The lowest σ level of NB¹¹⁺ at R = 0.33, by local energies

In atomic units and in the 3D continuum, one electron has h = −∇²/2 − 7/r₁ − 5/r₂, with the two centres fixed 0.33 apart. Bound its lowest energy E.

Final and intermediate bounds are rounded outwards (lower ones down, upper ones up), with their coefficients and those of P rounded in the safe direction. Gaps come from the printed bounds.

1. The united atom. Giving the centres 7/12 and 5/12 of the kinetic energy makes h an average of two atoms of charge 12: E ≥ −12²/2 = −72.

2. Separation. Put ξ = (r₁ + r₂)/0.33, η = (r₂ − r₁)/0.33, x = (1 − η)/2 and ψ = (ξ + c)^σ·e^(βη − pξ)P(x), with σ = 3.96/(2p) − 1. Then hψ/ψ + 2p²/0.33² = (GP/P − f)/(2r₁r₂), where y = 1/(ξ + c),
f = σ[2pc + σ + 1 − 2(p(c² − 1) + cσ)y + (σ − 1)(c² − 1)y²] and GP = x(1 − x)(4(p² − β²)P + 4βP′ − P″) + (1 − 2x)((2β − 0.66)P − P′).
By Barta's inequality, P > 0 and GP ≥ P·max f prove that h is at least −2p²/R², with R the distance between the centres. P comes from the power series, and a polynomial is nonnegative on [0, 1] if its coefficients' running sums are.
At p = 1.62, σ = 3.96/3.24 − 1 ≈ 0.22222, and c = 0.9 gives f ≤ 0.920 + 0.048y + 0.033y² ≤ 0.955 for 0 < y ≤ 1/1.9.
With β = 0.5, P = 1 − 0.7x + 1.6x² has GP − 0.955P = 0.085 + 0.0481x + 0.74608x² + 14.35648x³ − 15.19616x⁴, with running sums 0.085, 0.1331, 0.87918, 15.23566, 0.0395.
So E ≥ −2·1.62²/0.33² = −5832/121 ≥ −48.199.
At p = 1.516, σ = 3.96/3.032 − 1 ≈ 0.30607, and c = 0.91 gives f ≤ 1.2443 − 0.0109y + 0.0366y² ≤ 1.2487 for 0 < y ≤ 1/1.91.
With β = 0.5, P = 1 − 0.91x + 1.17x² − 0.29x³ + 0.41x⁴ has GP − 1.2487P = 0.0013 + 0.019941x + 0.03694516x² + 0.04941292x³ + 1.08281796x⁴ + 2.1763168x⁵ − 3.35913984x⁶, with running sums 0.0013, 0.021241, 0.05818616, 0.10759908, 1.19041704, 3.36673384, 0.007594.
So E ≥ −2·1.516²/0.33² ≥ −42.209.
At p = 1.502, σ = 3.96/3.004 − 1 ≈ 0.31824, and c = 0.91 gives f ≤ 1.2895 − 0.0199y + 0.0373y² ≤ 1.2895 for 0 < y ≤ 1/1.91.
With β = 0.5, P = 1 − 0.95x + 1.111x² − 0.339x³ + 0.347x⁴ + 0.001x⁵ + 0.07x⁶ has GP − 1.2895P = 0.0005 + 0.002041x + 0.0052743x² + 0.005897476x³ − 0.0087797x⁴ + 0.011565476x⁵ + 0.926545464x⁶ − 0.333942896x⁷ − 0.56168112x⁸, with running sums 0.0005, 0.002541, 0.0078153, 0.013712776, 0.004933076, 0.016498552, 0.943044016, 0.60910112, 0.04742.
So E ≥ −2·1.502²/0.33² ≥ −41.433.

3. A trial state. Take e^(−1.38ξ)Y with Y = 1 + 0.5η + 0.5η² + 0.1η³. The volume element is (ξ² − η²)dξ dη. So for charges Z₁ and Z₂ and a decay rate w in ξ, ⟨h⟩ = 2⟨w²(ξ² − 1) + (1 − η²)Y′²/Y² − R(Z₁ + Z₂)ξ − R(Z₁ − Z₂)η⟩/(R²⟨ξ² − η²⟩), with separate averages over ξ and η. The weight e^(−2.76ξ) on ξ > 1 gives ⟨ξ⟩ = 94/69 and ⟨ξ²⟩ = 9461/4761. Also
Y² = 1 + η + 1.25η² + 0.7η³ + 0.35η⁴ + 0.1η⁵ + 0.01η⁶ and (1 − η²)Y′² = 0.25 + η + 1.05η² − 0.4η³ − 1.21η⁴ − 0.6η⁵ − 0.09η⁶.
The weight Y² has mean 125/84 on |η| < 1, and gives ⟨η⟩ = 0.32768, ⟨η²⟩ = 3997/9375 and ⟨(1 − η²)Y′²/Y²⟩ = 0.231936. So
⟨h⟩ ≈ 2(1.38²·0.98719 + 0.231936 − 3.96·1.36232 − 0.66·0.32768)/(0.33²(1.98719 − 0.426347)), and ⟨h⟩ ≤ −41.171.

Result: −41.433 ≤ E ≤ −41.171. Relative to the trial state's total binding, 41.171, the gaps are 74.9% (united atom), 17.1% (P of degree 2), 2.5% (P of degree 4) and 0.64% (P of degree 6). Numerical separation gives −41.186 (uncertified), 0.247 above the lower bound and 0.015 below the upper. At p = 1.502, the best functions of ξ and η would have max f ≈ 1.28815 and min GP/P ≈ 1.30906 (uncertified), where the proof has 1.2895 for both.
With the centres' own energy 35/0.33, the total lies between 64.627 and 64.890, at least 89.127 above the separated limit −49/2.

Second case. One electron has h = −∇²/2 − 7/r₁ − 5/r₂, with the two centres fixed 0.49 apart.

1. The united atom. As in the last case.

2. Separation. Put ξ = (r₁ + r₂)/0.49, η = (r₂ − r₁)/0.49, x = (1 − η)/2 and ψ = (ξ + c)^σ·e^(βη − pξ)P(x), with σ = 5.88/(2p) − 1. Then hψ/ψ + 2p²/0.49² = (GP/P − f)/(2r₁r₂), where y = 1/(ξ + c),
f = σ[2pc + σ + 1 − 2(p(c² − 1) + cσ)y + (σ − 1)(c² − 1)y²] and GP = x(1 − x)(4(p² − β²)P + 4βP′ − P″) + (1 − 2x)((2β − 0.98)P − P′).
At p = 2.5, σ = 5.88/5 − 1 = 0.176, and c = 1 gives f ≤ 1.09 − 0.06y ≤ 1.09 for 0 < y ≤ 1/2.
With β = 0.6, P = 1 − 0.9x + 4.9x² has GP − 1.09P = 0.03 + 0.343x + 6.449x² + 110.972x³ − 115.444x⁴, with running sums 0.03, 0.373, 6.822, 117.794, 2.35.
So E ≥ −2·2.5²/0.49² ≥ −52.062.
At p = 2.23, σ = 5.88/4.46 − 1 ≈ 0.31839, and c = 0.9 gives f ≤ 1.698 + 0.088y + 0.042y² ≤ 1.756 for 0 < y ≤ 1/1.9.
With β = 1, P = 1 − 0.8x + 2.4x² + 0.9x³ + 2.9x⁴ has GP − 1.756P = 0.064 + 0.0404x − 0.03928x² + 1.29472x³ + 65.7922x⁴ − 20.5328x⁵ − 46.08564x⁶, with running sums 0.064, 0.1044, 0.06512, 1.35984, 67.15204, 46.61924, 0.5336.
So E ≥ −2·2.23²/0.49² ≥ −41.424.
At p = 2.09, σ = 5.88/4.18 − 1 ≈ 0.40670, and c = 0.9 gives f ≤ 2.103 + 0.026y + 0.046y² ≤ 2.130 for 0 < y ≤ 1/1.9.
With β = 1.1, P = 1 − 0.91x + 1.29x² + 0.83x⁴ + 0.56x⁵ + 0.63x⁶ has GP − 2.130P = 0.0365x + 0.014616x² + 0.01168x³ + 0.156904x⁴ − 0.217908x⁵ + 25.421552x⁶ − 17.284932x⁷ − 7.958412x⁸, with running sums 0, 0.0365, 0.051116, 0.062796, 0.2197, 0.001792, 25.423344, 8.138412, 0.18.
So E ≥ −2·2.09²/0.49² ≥ −36.386.

3. A trial state. Take e^(−1.9ξ)Y with Y = 1 + 0.9η + 1.3η² + 0.6η³. The weight e^(−3.8ξ) on ξ > 1 gives ⟨ξ⟩ = 24/19 and ⟨ξ²⟩ = 601/361. Also
Y² = 1 + 1.8η + 3.41η² + 3.54η³ + 2.77η⁴ + 1.56η⁵ + 0.36η⁶ and (1 − η²)Y′² = 0.81 + 4.68η + 9.19η² + 4.68η³ − 6.76η⁴ − 9.36η⁵ − 3.24η⁶.
The weight Y² has mean 7198/2625 on |η| < 1, and gives ⟨η⟩ = 8037/14396, ⟨η²⟩ = 3809/7198 and ⟨(1 − η²)Y′²/Y²⟩ = 10807/14396. So
⟨h⟩ ≈ 2(1.9²·0.66482 + 0.750695 − 5.88·1.26316 − 0.98·0.558280)/(0.49²(1.66482 − 0.529175)), and ⟨h⟩ ≤ −35.382.

Result: −36.386 ≤ E ≤ −35.382. Relative to the trial state's total binding, 35.382, the gaps are 103% (united atom), 47.1% (P of degree 2), 17.1% (P of degree 4) and 2.8% (P of degree 6). Numerical separation gives −35.417 (uncertified). At p = 2.09, the best functions of ξ and η would have max f ≈ 2.1241 and min GP/P ≈ 2.2555 (uncertified), where the proof has 2.130 for both.
With the centres' own energy 35/0.49, the total lies between 35.042 and 36.047, at least 59.542 above the separated limit −49/2.